Borromean windows of AAABB and its parts, in Yukawa wells

Particles move in the three-dimensional continuum at zero total momentum, with H = Σkᵢpᵢ² + gΣxᵢⱼ v(rᵢⱼ), p = −i∇ and v(r) = −exp(−r)/r. Here k = ħ²/2m is 1/5 for A and 1 for B, and x is 0.27 for AA, 1 for AB and 0 for BB. Like particles are bosons. For AAA, AAB, ABB, AAAB, AABB and AAABB, numbered as written, bound the critical g above which H has negative spectrum. Which can be bound while none of their parts is?

Bounds are rounded outwards (lower ones down, upper ones up), which can only narrow a proved window. The table's ratios come from the printed bounds, and are also rounded outwards.

Counting nodes at zero energy shows that p² + gv first binds at g₀ ∈ [1.6798, 1.6799]. So a pair binds at g₀(kᵢ + kⱼ)/x, which is in [2.488, 2.489] for AA and [2.015, 2.016] for AB.
If the kinetic energy T is at least Σaᵢⱼpᵢⱼ², with each pᵢⱼ conjugate to rᵢⱼ, then H ≥ 0 for g ≤ g₀ min(a/x). The naive shares (kᵢ + kⱼ)/(number of bodies − 1) drop each pair's overall motion, and Hall and Post's (kᵢ + kⱼ)(mᵢ + mⱼ)/Σm do not. Better still, take a simplex with squared edges Dᵢⱼ, put (Dⱼₗ − Dᵢₗ)/2Dᵢⱼ of each spectator's pₗ into pᵢⱼ, match T whenever pᵢ = −pⱼ and the rest vanish, and tune D until a is nearly proportional to x. Shares and their equations are exact rationals, used unrounded, and decimals of a/x are rounded down. In the other direction, a trial state has negative energy above g = ⟨T⟩/⟨−Σxv⟩.

AAA. For AA, the naive a/x = 20/27 gives 1.244, and Hall and Post's 0.9876 gives 1.658. A Gaussian with ⟨r²⟩ ≈ 4.05 has ⟨T⟩ ≤ 0.4448 and ⟨Σxv⟩ ≤ −0.1661, so its energy is negative from g = 2.678.

AAB. For AA and AB, the naive a/x = (20/27, 3/5) gives 1.007, and Hall and Post's (1.346, 0.6545) gives 1.099. Edges D₁₂ = 17 and D₁₃ = 25 give p₁₂ = (p₁ − p₂)/2 and p₁₃ = (p₁ − p₃)/2 + (4/25)p₂. Matching needs
a₁₂ + 0.2312 a₁₃ = 0.4
(1/4) a₁₂ + 1.4356 a₁₃ = 1.2
so T ≈ 0.2154 p₁₂² + 0.7984 (p₁₃² + p₂₃²). Now a/x ≥ (0.7978, 0.7983), and nothing binds up to 1.340. A Gaussian with ⟨r²⟩ ≈ (2.99, 4.29) has ⟨T⟩ ≤ 1.001 and ⟨Σxv⟩ ≤ −0.4617, so its energy is negative from g = 2.169.

ABB. For AB, the naive a/x = 3/5 gives 1.007, and Hall and Post's 36/35 gives 1.727. Edges D₁₂ = 35 and D₂₃ = 64 give p₁₂ = (p₁ − p₂)/2 + (29/70)p₃ and p₂₃ = (p₂ − p₃)/2. Matching needs
(1234/1225) a₁₂ + (1/4) a₂₃ = 6/5
(2048/1225) a₁₂ + a₂₃ = 2
so T = (1715/1444) (p₁₂² + p₁₃²) + (26/1805) p₂₃². Now a/x ≥ 1.187, and nothing binds up to 1.993. A Gaussian with ⟨r²⟩ ≈ (4.05, 7.42) has ⟨T⟩ ≤ 1.325 and ⟨Σxv⟩ ≤ −0.4102, so its energy is negative from g = 3.231.

AAAB. For AA and AB, the naive a/x = (0.4938, 2/5) gives 0.671, and Hall and Post's (25/27, 9/20) gives 0.755. Edges D₁₂ = 17 and D₁₄ = 24 give p₁₂ = (p₁ − p₂)/2 and p₁₄ = (p₁ − p₄)/2 + (7/48)(p₂ + p₃). Matching needs
(3/2) a₁₂ + 0.2509 a₁₄ ≈ 0.4
(1/2) a₁₂ + 1.8342 a₁₄ ≈ 1.2
so T ≈ 0.1648 (p₁₂² + p₁₃² + p₂₃²) + 0.6093 (p₁₄² + p₂₄² + p₃₄²). Now a/x ≥ (0.6102, 0.6093), and nothing binds up to 1.023. A Gaussian with ⟨r²⟩ ≈ (3.20, 4.41) has ⟨T⟩ ≤ 1.281 and ⟨Σxv⟩ ≤ −0.7737, so its energy is negative from g = 1.656.

AABB. For AA and AB, the naive a/x = (0.4938, 2/5) gives 0.671, and Hall and Post's (1.234, 3/5) gives 1.007. Edges D₁₂ = 46, D₁₃ = 87 and D₃₄ = 144 give p₁₂ = (p₁ − p₂)/2, p₁₃ = (p₁ − p₃)/2 + (41/174)p₂ + (19/58)p₄ and p₃₄ = (p₃ − p₄)/2. Matching needs
a₁₂ + 0.2796 a₁₃ ≈ 0.4
(1/4) a₁₂ + 1.5793 a₁₃ + (1/4) a₃₄ ≈ 1.2
2.7396 a₁₃ + a₃₄ ≈ 2
so T ≈ 0.1966 p₁₂² + 0.7277 (p₁₃² + p₁₄² + p₂₃² + p₂₄²) + 0.006473 p₃₄². Now a/x ≥ (0.7280, 0.7276), and nothing binds up to 1.222. A Gaussian with ⟨r²⟩ ≈ (2.37, 4.31, 7.09) has ⟨T⟩ ≤ 1.711 and ⟨Σxv⟩ ≤ −0.8634, so its energy is negative from g = 1.982.

AAABB. For AA and AB, the naive a/x = (10/27, 3/10) gives 0.503, and Hall and Post's (0.8714, 0.4235) gives 0.711. Edges D₁₂ = 46, D₁₄ = 80 and D₄₅ = 125 give p₁₂ = (p₁ − p₂)/2, p₁₄ = (p₁ − p₄)/2 + (17/80)(p₂ + p₃) + (9/32)p₅ and p₄₅ = (p₄ − p₅)/2. Matching needs
(3/2) a₁₂ + 0.3306 a₁₄ ≈ 0.4
(1/2) a₁₂ + 2.0726 a₁₄ + (1/4) a₄₅ ≈ 1.2
3.6621 a₁₄ + a₄₅ ≈ 2
so T ≈ 0.1474 (p₁₂² + p₁₃² + p₂₃²) + 0.5413 (p₁₄² + p₁₅² + p₂₄² + p₂₅² + p₃₄² + p₃₅²) + 0.01774 p₄₅². Now a/x ≥ (0.5457, 0.5412), and nothing binds up to 0.909. A Gaussian with ⟨r²⟩ ≈ (2.65, 4.44, 6.89) has ⟨T⟩ ≤ 2.030 and ⟨Σxv⟩ ≤ −1.372, so its energy is negative from g = 1.480.

Sums of correlated Gaussians (their number and time in brackets) give upper bounds. A cluster also has negative spectrum once any part of it does, which gives the better upper bound 2.016 for ABB (from AB). The last column is the critical g relative to the g at which one of the cluster's pairs first binds, so it is at most 1.
cluster | critical g ≥ | ≤, small basis | ≤, large basis | ratio
AAA | 1.658 | 2.024 (8, 0.2 s) | 2.015 (32, 2.5 s) | [0.666, 0.810]
AAB | 1.340 | 1.654 (8, 0.1 s) | 1.635 (32, 0.8 s) | [0.664, 0.812]
ABB | 1.993 | 2.034 (8, 0.07 s) | 2.021 (32, 0.7 s) | [0.988, 1.000]
AAAB | 1.023 | 1.361 (6, 0.2 s) | 1.341 (28, 3.9 s) | [0.507, 0.666]
AABB | 1.222 | 1.537 (10, 0.2 s) | 1.523 (48, 7.7 s) | [0.606, 0.756]
AAABB | 0.909 | 1.228 (6, 0.4 s) | 1.212 (28, 15 s) | [0.450, 0.602]
AAA is bound with no bound part for 2.015 < g ≤ 2.488. AAB is bound with no bound part for 1.635 < g ≤ 2.015. For ABB no window below the pair's 2.015 is proved. AAAB has negative spectrum before any pair does, but AAB is only excluded up to 1.340, so which of them binds first is undecided. AABB has negative spectrum before any pair does, but AAB is only excluded up to 1.340, so which of them binds first is undecided. AAABB has negative spectrum before any pair does, but AAAB is only excluded up to 1.023, so which of them binds first is undecided.